A Landau-level droplet of seven spin-polarized fermions at L = 60 with second-level Coulomb repulsion: bounds from smaller clusters

Seven spin-polarized fermions in the plane are restricted to one Landau level, with orbitals of angular momentum 0, 1, 2, … and total angular momentum L = 60, which leaves 5,731 states. A pair of relative angular momentum m (odd) has the energy V_m = [(2m − 1)!!/(2m)!!] (8m − 3)(8m − 11)/[16(2m − 1)(2m − 3)], which is 1/r in the n = 1 level, scaled. Bound the least interaction energy E.

Bounds are rounded outwards (lower ones down, upper ones up), the certificate's constant down, and the first term of each S(x) up. Gaps come from the printed numbers.

The energy is Σ V_m n_m, where n_m ≥ 0 is the mean number of pairs with that m, so conditions on the n_m bound it from below. The m of the 21 pairs sum to 7/2 times the part of L that isn't in the centre of mass, so Σ m n_m ≤ 7·60/2 = 210, a mean m ≤ 10. The optimum, on the convex hull of V_m, is n₉ = 10.5 and n₁₁ = 10.5, with V₉ ≈ 0.1913 and V₁₁ ≈ 0.1724, so E ≥ 10.5·0.1913 + 10.5·0.1724 → 3.81.

The guiding-centre structure factor at wave number √x is a mean square. Averaged over directions, that says S(x) = 3.5 exp(x/2) + Σ n_m L_m(x) ≥ 0, with Laguerre's L_m. With the first term rounded up, that optimum has S(0.4) ≈ 4.28 + 10.5·(−0.492) + 10.5·(−0.445) ≈ −5.6. Imposing it at 19 points up to x = 5 gives 4.45, at n₅ ≈ 12.76, n₁₇ ≈ 5.21 and n₁₉ ≈ 3.03 (rounded afterwards). The rounded certificate is V_m ≥ 0.3698 − 0.0128 m + 0.146 L_m(0.4) for m = 1, 3, …, 59, so E ≥ 21·0.3698 − 0.0128·210 − 0.146·4.28 ≥ 4.45.

Clusters give another bound. Let e_k(M) be the least energy of k particles with angular momentum M. Any k of the seven have the same energy per pair as the whole, and a mean internal M ≤ 60(k − 1)/6, so the lower convex hull of e_k over all M ≤ 60 bounds that energy. Only M near the mean are listed, but the hull also takes in the others, bounded by diagonalization or by the hull for k − 1.
k = 3, mean M ≤ 20: for M = 15 to 25, e₃ ≥ 0.6518, 0.6518, 0.6419, 0.5885, 0.5885, 0.5809, 0.5409, 0.5409, 0.5348, 0.5034, 0.5034. The hull rests on M = 18 and 21, so E ≥ (21/3)·[(1/3)·0.5885 + (2/3)·0.5409] ≥ 3.89.
k = 4, mean M ≤ 30: for M = 25 to 35, e₄ ≥ 1.3693, 1.2803, 1.2803, 1.2626, 1.2495, 1.1779, 1.1779, 1.1636, 1.1516, 1.0976, 1.0976. The hull rests on M = 30, so E ≥ (21/6)·1.1779 ≥ 4.12.

From above, the best single configuration, in the orbitals 3, 7, 8, 9, 10, 11, 12, has n₁, n₃, …, n₁₅ ≈ 3.13, 2.01, 2.03, 1.79, 2.06, 2.06, 1.86, 1.68 and, from all its unrounded n_m, E ≤ 4.98. Diagonalization gives 1.35, 2.11, 4.28, 2.93, 2.00, 1.53, 1.17, 1.04 and E ≤ 4.71.
bound | largest matrix | E ≥ | gap/4.71 | time
pairs | 1 | 3.81 | 19% | –
pairs and S(x) | 1 | 4.45 | 5.5% | 40 ms
k = 3 | 52 | 3.89 | 17% | 20 ms
k = 4 | 441 | 4.12 | 13% | 0.2 s

For L = 57 to 62, the best of these methods, rerun at each L, put E in [4.59, 4.81], [4.54, 4.80], [4.50, 4.76], [4.45, 4.71], [4.41, 4.67], [4.36, 4.63].